Do 3pσ and 3dσ cross in ON¹⁴⁺?

An electron in ℝ³ has H = −½Δ − 8/r_A − 7/r_B in atomic units, with A and B fixed R apart. In ξ = (r_A+r_B)/R and η = (r_B−r_A)/R, the level 3pσ has axial angular momentum m = 0, one node in ξ and one node in η, and 3dσ has m = 0, no node in ξ and 2 nodes in η (the names are those of the united atom). Are their energies E(R) ever equal?

Bounds are rounded outwards (lower ones down, upper ones up). The column "apart by at least" and the percentage come from the printed bounds.

3pσ starts from charge 15's 3p as −25/2 − (560/9)R². 2sσ and 3pσ never cross, so at large R they end at −8 (n = 2 on A) and −49/8 (n = 2 on B), 3pσ with parabolic numbers n₁ = 1, n₂ = 0. There it is about −49/8 − 8/R + 24/(7R²).
3dσ starts from charge 15's 3d as −25/2 − (80/9)R². 1sσ, 2pσ and 3dσ never cross, so at large R they end at −32 (n = 1 on A), −49/2 (n = 1 on B) and −8 (n = 2 on A), 3dσ with parabolic numbers n₁ = 0, n₂ = 1. There it is about −8 − 7/R − 21/(8R²).
These series put 3pσ lower at small R and 3dσ lower at large R.

With E = −2p²/R², 2r_Ar_B(H−E) is the sum of X = −∂(ξ²−1)∂ + p²(ξ²−1) − 15Rξ on ξ > 1 and Y = −∂(1−η²)∂ + p²(1−η²) − Rη on |η| < 1. 3pσ pairs X's second eigenvalue α with Y's second β, and 3dσ the lowest with the third. As α + β grows with p and vanishes at the level, a level is above a trial energy exactly when its α + β > 0 there. On Laguerre and Legendre series, X and Y are diagonal plus a sum of squares. Dropping the squares beyond a cut gives exact floors under α and β, and zeroing the coefficients beyond it gives ceilings.
At R = 0.3 and p = 0.79, 3pσ has α ≤ −2.4 and β ≤ 2.3, so α + β ≤ −0.1; 3dσ has α ≥ −6.2 and β ≥ 6.3, so α + β ≥ 0.1. So 3pσ < −2(0.79/0.3)² < 3dσ.
At R = 0.5 and p = 1.35, 3pσ has α ≥ −2.4 and β ≥ 2.7, so α + β ≥ 0.3; 3dσ has α ≤ −7.3 and β ≤ 7.0, so α + β ≤ −0.3. So 3dσ < −2(1.35/0.5)² < 3pσ.
Hence they cross between 0.3 and 0.5. At 0.5, cuts at N Laguerre and L Legendre terms give:
N | L | 3dσ | 3pσ | apart by at least | time
3 | 4 | [−18.1, −15.6] | [−13.9, −13.8] | 1.7 | 10 ms
3 | 6 | [−15.68, −15.67] | [−13.84, −13.83] | 1.83 | 9 ms

Bisecting [0.3, 0.5], with cuts that enclose each level to 1/30 of their difference before rounding:
R | 3pσ | 3dσ | lower | N, L (each the larger of the two levels')
0.4 | [−14.20, −14.18] | [−14.48, −14.47] | 3dσ | 3, 5
0.35 | [−14.32, −14.31] | [−13.95, −13.94] | 3pσ | 3, 5
0.38 | [−14.2474, −14.2471] | [−14.2545, −14.2544] | 3dσ | 4, 7
0.36 | [−14.30, −14.29] | [−14.05, −14.04] | 3pσ | 3, 5
0.37 | [−14.28, −14.27] | [−14.15, −14.14] | 3pσ | 4, 5
0.375 | [−14.261, −14.259] | [−14.203, −14.200] | 3pσ | 4, 5
0.378 | [−14.253, −14.252] | [−14.234, −14.232] | 3pσ | 4, 6
0.379 | [−14.2499, −14.2498] | [−14.2437, −14.2436] | 3pσ | 5, 7
A crossing lies in [0.379, 0.38], a range of 0.26%. The product RE falls as R grows, by the virial theorem, so the energy there is between 0.38×(−14.248)/0.379 ≥ −14.286 and 0.379×(−14.249)/0.38 ≤ −14.211, using long cuts for 3pσ's floor at 0.38 and its ceiling at 0.379.

There, uncertified, 3pσ has kinetic energy 13.3, ⟨ξ⟩ = 2.26 and ⟨η⟩ = −0.11 in its eigenfunctions of X and Y, and 3dσ has 18.4, 2.24 and −0.01, so the slopes differ by 5.1/0.379 ≈ 13. Both have m = 0, yet the non-crossing rule fails, because α is a further conserved quantity: about −2.42 for 3pσ and −6.50 for 3dσ.

Since RE falls, on a stretch [x, y] the difference 3pσ − 3dσ is at least (y × 3pσ's floor at y − x × 3dσ's ceiling at x)/y:
on [0.71, 1], (0.71×17.4 − 1×11.8)/1 ≥ 0.554;
on [0.59, 0.71], (0.59×16.6 − 0.71×13)/0.71 ≥ 0.794;
on [0.522, 0.59], (0.522×15.9 − 0.59×13.5)/0.59 ≥ 0.567;
on [0.5, 0.522], (0.5×15.6 − 0.522×13.8)/0.522 ≥ 1.14.
That excludes a crossing from 0.5 to 1.